Grand potential of free fermions on the edge-decorated diamond lattice with two types of bond at T = 1

The infinite edge-decorated diamond lattice has sites A to F in each cell (r₁,r₂,r₃). With a bare letter meaning cell 0, the bonds of type 1 are the translates of A–B, B–C, B–D and B–E(−1,0,0); those of type 2 are the translates of A–F(0,0,−1), C–F(0,−1,0), D–F and E–F. Spinless fermions hop with the one-particle matrix h, whose elements are −2 on type 1 and −1 on type 2, with site energies 0 on A, B, C, D, E and 2 on F measured from the chemical potential. With Boltzmann's constant 1, bound W = 1/6 − T ln 2 − Ω, where Ω is the grand potential per site.

Bounds are rounded outwards (lower ones down, upper ones up), and the gaps between them come from the printed numbers.

Over h's eigenvalues ε, Ω = ⟨ε⟩/2 − T⟨ln 2cosh(ε/2T)⟩. So W is the mean of g(x) = ln cosh((1/2)√x) over the spectrum of x = h². As a sum of T ln(1 + x/ν²) over Matsubara frequencies ν, g has derivatives of alternating sign. The absolute entries of h map the site weights (3, 5, 3, 3, 3, 4) to (14, 24, 14, 14, 14, 20), at most 5 times as much, so x ≤ 25.

Summing the squares in a row of hᵏ gives the diagonal of h²ᵏ.
At A, C, D and E, h²: 2² + 1² = 5; h⁴: 5² + 3×4² + 2² + 3×1² = 80; h⁶: 34² + 12² + 3×4² + 7×2² = 1376; h⁸: 80² + 3×72² + 32² + 3×16² + 3×8² + 22×4² = 24288.
At B, h²: 4×2² = 16; h⁴: 16² + 4×2² = 272; h⁶: 4×34² + 4×4² + 12×2² = 4736; h⁸: 272² + 4×48² + 28×4² = 83648.
At F, h²: 2² + 4×1² = 8; h⁴: 8² + 8×2² = 96; h⁶: 24² + 4×12² + 16×4² = 1408; h⁸: 96² + 4×48² + 4×32² + 12×8² + 12×4² = 23488.

For k = 0, 1, …, the moments mₖ = ⟨xᵏ⟩ begin 1, 22/3, 344/3, 5824/3, 34048, 1830272/3, 33308672/3, 614029312/3. The means of (25 − x)xᵏ begin 53/3, 206/3, 2776/3, 43456/3, 723328/3, 4149376.

A Gauss, Radau or Lobatto rule replaces the spectrum by a few weighted nodes with the same moments up to order K, fixing none, one or both ends of x's range as nodes. The others are the roots of a polynomial that is orthogonal under the weight which vanishes at those ends. The rule integrates a Hermite interpolant of g, whose remainder has one sign, so rules with a node at 0 give lower bounds and the others upper bounds.
K = 1: Lobatto gives (53/75) g(0) + (22/75) g(25), so W ≥ 0.531.
   Gauss gives g(22/3), so W ≤ 0.726.
K = 2: Radau gives (137/258) g(0) + (121/258) g(172/11), so W ≥ 0.611.
   Radau gives 0.8368 g(206/53) + (548/3357) g(25) ≈ 0.354 + 0.296, so W ≤ 0.650.
K = 3: Lobatto gives 0.5028 g(0) + 0.4422 g(1388/103) + 0.05500 g(25) ≈ 0 + 0.5162 + 0.0997, so W ≥ 0.6159.
   Gauss, from the roots of 137x² − 2476x + 2448, gives 0.60662 g(1.0497) + 0.39338 g(17.023) ≈ 0.0763 + 0.5452, so W ≤ 0.6215.
K = 4: Radau, from the roots of 9x² − 224x + 1120, gives (191/420) g(0) + 0.22293 g((112 − 4√154)/9) + 0.32231 g((112 + 4√154)/9) ≈ 0 + 0.15437 + 0.46417, so W ≥ 0.6185.
   Radau, from the roots of 26173x² − 432828x + 311440, gives 0.57675 g(0.7539) + 0.39956 g(15.783) + 0.023686 g(25) ≈ 0.0527 + 0.5242 + 0.0430, so W ≤ 0.6199.
K = 5: Lobatto, from the roots of 19465x² − 443308x + 1867728, gives 0.4405 g(0) + 0.202867 g(5.58062) + 0.347808 g(17.1940) + 0.0088397 g(25) ≈ 0 + 0.117266 + 0.485481 + 0.016031, so W ≥ 0.61877.
   Gauss, from the roots of 3247x³ − 94499x² + 651396x − 244528, gives 0.52467 g(0.39806) + 0.200823 g(10.2525) + 0.274511 g(18.4530) ≈ 0.025684 + 0.190321 + 0.403047, so W ≤ 0.61906.
K = 6: Radau, from the roots of 15283x³ − 557600x² + 5873748x − 15189712, gives 0.4203 g(0) + 0.1712021 g(3.836164) + 0.2027488 g(13.60404) + 0.2057452 g(19.04478) ≈ 0 + 0.0715816 + 0.2383800 + 0.3089297, so W ≥ 0.618891.
   Radau, from the roots of 7712872x³ − 205173275x² + 1228178532x − 351213808, gives 0.50581 g(0.30092) + 0.177187 g(8.50204) + 0.312491 g(17.7984) + 0.004513 g(25) ≈ 0.018792 + 0.144852 + 0.447134 + 0.008185, so W ≤ 0.618963.

Gaps are relative to the last row's midpoint, W ≈ 0.619, and K = 9 is skipped.
K | W ≥ | W ≤ | gap/W
6 | 0.618891 | 0.618963 | 0.012%
7 | 0.618916 | 0.618936 | 0.0032%
8 | 0.6189268 | 0.6189315 | 0.00076%
10 | 0.61892781 | 0.61892808 | 4.4×10⁻⁵%
These rules and 14 exact moments took 0.8 s. The high-temperature series begins 11/12 − 43/72 + 91/135 − 323/360 ≈ 0.09630, with growing terms from the second on. Over a range of T, K = 8 gives:
T | W ≥ | W ≤
4 | 0.220443 | 0.220444
2 | 0.399580 | 0.399581
1 | 0.618926 | 0.618932
1/2 | 0.79253 | 0.79311
1/4 | 0.8955 | 0.9027

The derivatives of ½√x tanh(√x/2T) and of √x alternate too. At K = 10, the first gives the energy −0.7531472 ≤ ⟨H − μN⟩ ≤ −0.7531439 per site, hence for the entropy s = (⟨H − μN⟩ − Ω)/T, 0.3922611 ≤ s ≤ 0.3922647. The second gives −0.882 ≤ Ω ≤ −0.840 at T = 0.